Proving the ground-state spin of a square-planar d⁵ complex as the hopping varies

The cluster has seven orbitals and nine electrons, with model parameters in eV:
- ion A: orbitals xz, yz, xy, z² and x²−y² at ε = −9, with x²−y² raised by 1.5; U = 3, J = 0.5
- ligand L: orbitals z² and x²−y² at ε = 0; no interaction
Each atom has Σ εᵢnᵢ + U Σ nᵢ↑nᵢ↓, plus Kanamori's (U − 5J/2)nᵢnⱼ − 2J Sᵢ·Sⱼ + J(c†ᵢ↑c†ᵢ↓cⱼ↓cⱼ↑ + h.c.) for each pair of its orbitals. The hopping −t Σσ (c†ᵢσ cⱼσ + h.c.) has t = 1.5 for A(z²)–L(z²); t = 2.55 for A(x²−y²)–L(x²−y²). Ligand orbitals are named after the d orbitals whose symmetry they share.

Let H(λ) be this Hamiltonian with every hopping multiplied by λ. E(S) is the finite model's lowest energy with nine electrons and total spin S. Which spin is lowest at each point of 0.4 ≤ λ ≤ 2?

Lower bounds are rounded down, intervals where the spin is proved are rounded inwards, and those that contain a crossing outwards. Percentages come from the printed intervals.

Values on a grid prove nothing in between, but each E is a minimum of functions linear in λ, and so is concave. It therefore lies above the chord through any two lower bounds, between their points, and below the straight line ⟨H(λ)⟩ of any one trial state, whose slope is that state's hopping energy per unit λ. The lower bounds below come from verified Cholesky factorizations (the numbers of multiplets are 490 for S = 1/2, 224 for S = 3/2 and 21 for S = 5/2; 0.6 s in all), and the lines from the lowest state at each point, rounded upwards.

λ | E(1/2) ≥ | line above E(1/2) | E(3/2) ≥ | line above E(3/2) | E(5/2) ≥ | line above E(5/2)
0.4 | −27.1818 | −24.9956 − 5.4652λ | −28.3598 | −26.5513 − 4.521λ | −28.9361 | −28.1321 − 2.0097λ
0.631 | −28.5442 | −24.5966 − 6.2559λ | −29.4814 | −26.2396 − 5.1372λ | −29.4826 | −27.7988 − 2.6683λ
0.65 | −28.6635 | −24.566 − 6.3038λ | −29.5793 | −26.215 − 5.1757λ | −29.5337 | −27.7724 − 2.7094λ
1.2 | −32.4002 | −23.8215 − 7.1488λ | −32.6456 | −25.6067 − 5.8656λ | −31.2524 | −27.1509 − 3.4178λ
1.4 | −33.8470 | −23.6107 − 7.3115λ | −33.8326 | −25.4347 − 5.9984λ | −31.9493 | −26.9866 − 3.5447λ
2 | −38.3340 | −23.1144 − 7.6097λ | −37.5124 | −25.0364 − 6.2379λ | −34.1502 | −26.6256 − 3.7622λ

The lines above E(1/2) from λ = 1.4 and 2 meet at λ ≈ 1.66432, at a height of −35.7794. The nearest rival chord, under E(3/2), is at −35.4537 there and clears both ends too, so S = 1/2 on that whole interval. Between λ = 0.4 and 0.631, the chord under E(3/2) minus the line −28.1321 − 2.0097λ above E(5/2) goes from 0.57618 to −0.0811793, which gives S = 5/2 from 0.4 up to 0.602. Between λ = 1.2 and 0.65, the chord under E(5/2) minus the line −25.6067 − 5.8656λ above E(3/2) goes from 1.39302 to −0.11436, which gives S = 3/2 from 1.2 down to 0.692. Between λ = 1.4 and 1.2, the chord under E(3/2) minus the line −23.6107 − 7.3115λ above E(1/2) goes from 0.0142 to −0.2611, which gives S = 1/2 from 1.4 down to 1.3897. The points were chosen one at a time, each near the middle of a long stretch that was still open. Using every interval's chords and the lines from its two ends, they decide this much:

point added | proved | share of the range left open
0.4 and 2 | S = 5/2 on (0.4, 0.55); S = 3/2 on (0.86, 0.88); S = 1/2 on (1.57, 2) | 63%
1.2 | S = 5/2 on (0.4, 0.57); S = 3/2 on (0.74, 1.35); S = 1/2 on (1.44, 2) | 16%
0.65 | S = 5/2 on (0.4, 0.628); S = 3/2 on (0.634, 1.358); S = 1/2 on (1.431, 2) | 4.9%
1.4 | S = 5/2 on (0.4, 0.6288); S = 3/2 on (0.6337, 1.3882); S = 1/2 on (1.3897, 2) | 0.40%
0.631 | S = 5/2 on (0.4, 0.6314); S = 3/2 on (0.6316, 1.3882); S = 1/2 on (1.3897, 2) | 0.11%

The sextet and the quartet cross somewhere in 0.6314 ≤ λ ≤ 0.6316. At λ = 0.631 their lines' slopes are −2.6683 and −5.1372, so raising λ favours the quartet. The quartet and the doublet cross somewhere in 1.3882 ≤ λ ≤ 1.3897. At λ = 1.4 their lines' slopes are −5.9984 and −7.3115, so raising λ favours the doublet.